Frustrating spins 1/2 on an 8-site fragment of the face-centred cubic lattice

All 8 sites have spin s = 1/2. H = Σ J Sᵢ·Sⱼ over 15 bonds:
J = 1 on 1–2, 1–3, 2–4, 2–6, 3–5, 3–6
J = −1 on 4–6, 5–6, 6–7, 6–8
J = x on 1–4, 1–5, 1–6, 4–7, 5–8
As x rises from 0, bound the first point x* at which the ground state's total spin changes.

Bounds are rounded outwards (lower ones down, upper ones up), and the intercepts and slopes of the states' lines are rounded up. Percentages come from the printed bounds.

Write H = A + xB. For x ≤ 0, Lieb–Mattis applies to the sublattices {1,4…8} and {2,3}, of spins 6×1/2 = 3 and 2×1/2 = 1, so S = 2. Let E be the lowest energy with S = 2, and F that of the other 4 sectors. Certified diagonalization (<0.1 s) gives, at x = 0:
S | multiplets | energy ≥ | slope ⟨B⟩ ≤
0 | 14 | −2.350 | −0.169
1 | 28 | −2.916 | 0.715
2 | 20 | −3.331 | 1.139
3 | 7 | −1.766 | 1.135
4 | 1 | 0.499 | 1.251

Split B into solvable pieces, with S(…) summing spins:
  S₄·S(1,7) ≥ −(1/2)×(1 + 1) = −1; likewise S₅·S(1,8)
  S₁·S₆ ≥ −(1/2)×(1/2 + 1) = −0.75
So B ≥ −2×1 − 0.75 = −2.75. By Weyl, F ≥ −2.916 − 2.75x while E's state at x = 0 gives E ≤ −3.33 + 1.139x, so x* ≥ 0.414/3.889 ≥ 0.106.

E and F are concave, so they lie above their chords and below their states' lines ⟨A⟩ + x⟨B⟩. The spin holds while one of E's lines is under F's chords, and has changed once one of F's lines is under E's chords. A coarse scan first finds the spin changed at x = 1, so start there.
x = 1: E ≥ −2.468 with line −1.48 − 0.987x, and F ≥ −3.392 (S = 0) with line −1.791 − 1.6x.
  −3.33 + 1.139x minus F's chord is −0.414 at 0 and 1.201 at 1, so x* ≥ 1×0.414/1.615 ≥ 0.25.
  −1.791 − 1.6x minus E's chord is 1.54 at 0 and −0.923 at 1, so x* ≤ 1×1.54/2.463 ≤ 0.63.
x = 0.5: E ≥ −2.777 with line −3.31 + 1.067x, and F ≥ −2.739 (S = 1) with line −2.646 − 0.185x.
  [0, 0.5] is safe: at worst, at 0.5, −2.776 < −2.739.
  −3.31 + 1.067x minus F's chord is −0.0375 at 0.5 and 1.149 at 1, so x* ≥ 0.5 + 0.5×0.0375/1.1865 ≥ 0.515.
  −2.646 − 0.185x minus E's chord is 0.0385 at 0.5 and −0.363 at 1, so x* ≤ 0.5 + 0.5×0.0385/0.4015 ≤ 0.548.
x = 0.56: E ≥ −2.714 with line −3.302 + 1.053x, and F ≥ −2.781 (S = 0) with line −2.142 − 1.138x.
  −3.31 + 1.067x minus F's chord is −0.0375 at 0.5 and 0.06852 at 0.56, so x* ≥ 0.5 + 0.06×0.0375/0.10602 ≥ 0.5212.
  −2.142 − 1.138x minus E's chord is 0.066 at 0.5 and −0.06528 at 0.56, so x* ≤ 0.5 + 0.06×0.066/0.13128 ≤ 0.5302.
x = 0.525: E ≥ −2.7504 with line −3.3073 + 1.061x, and F ≥ −2.7456 (S = 1) with line −2.549 − 0.3741x.
  [0.5, 0.525] is safe: at worst, at 0.525, −2.750 < −2.746.
  −3.3073 + 1.061x minus F's chord is −0.004675 at 0.525 and 0.06786 at 0.56, so x* ≥ 0.525 + 0.035×0.004675/0.072535 ≥ 0.5272.
  −2.549 − 0.3741x minus E's chord is 0.0049975 at 0.525 and −0.044496 at 0.56, so x* ≤ 0.525 + 0.035×0.0049975/0.0494935 ≤ 0.5286.

So 0.5272 ≤ x* ≤ 0.5286. The width is 0.27% of the lower end, and Weyl's bound reached 20% of that end. To first order in x, S = 0 would cross at (−2.35 + 3.331)/(1.139 + 0.169) ≈ 0.750. Classical spins start to cant near 0.431. Further diagonalization finds a ground state with S = 1 at x = 0.53; S = 0 at x = 1; S = 1 at x = 1.5, 2, 3, 5 and 10.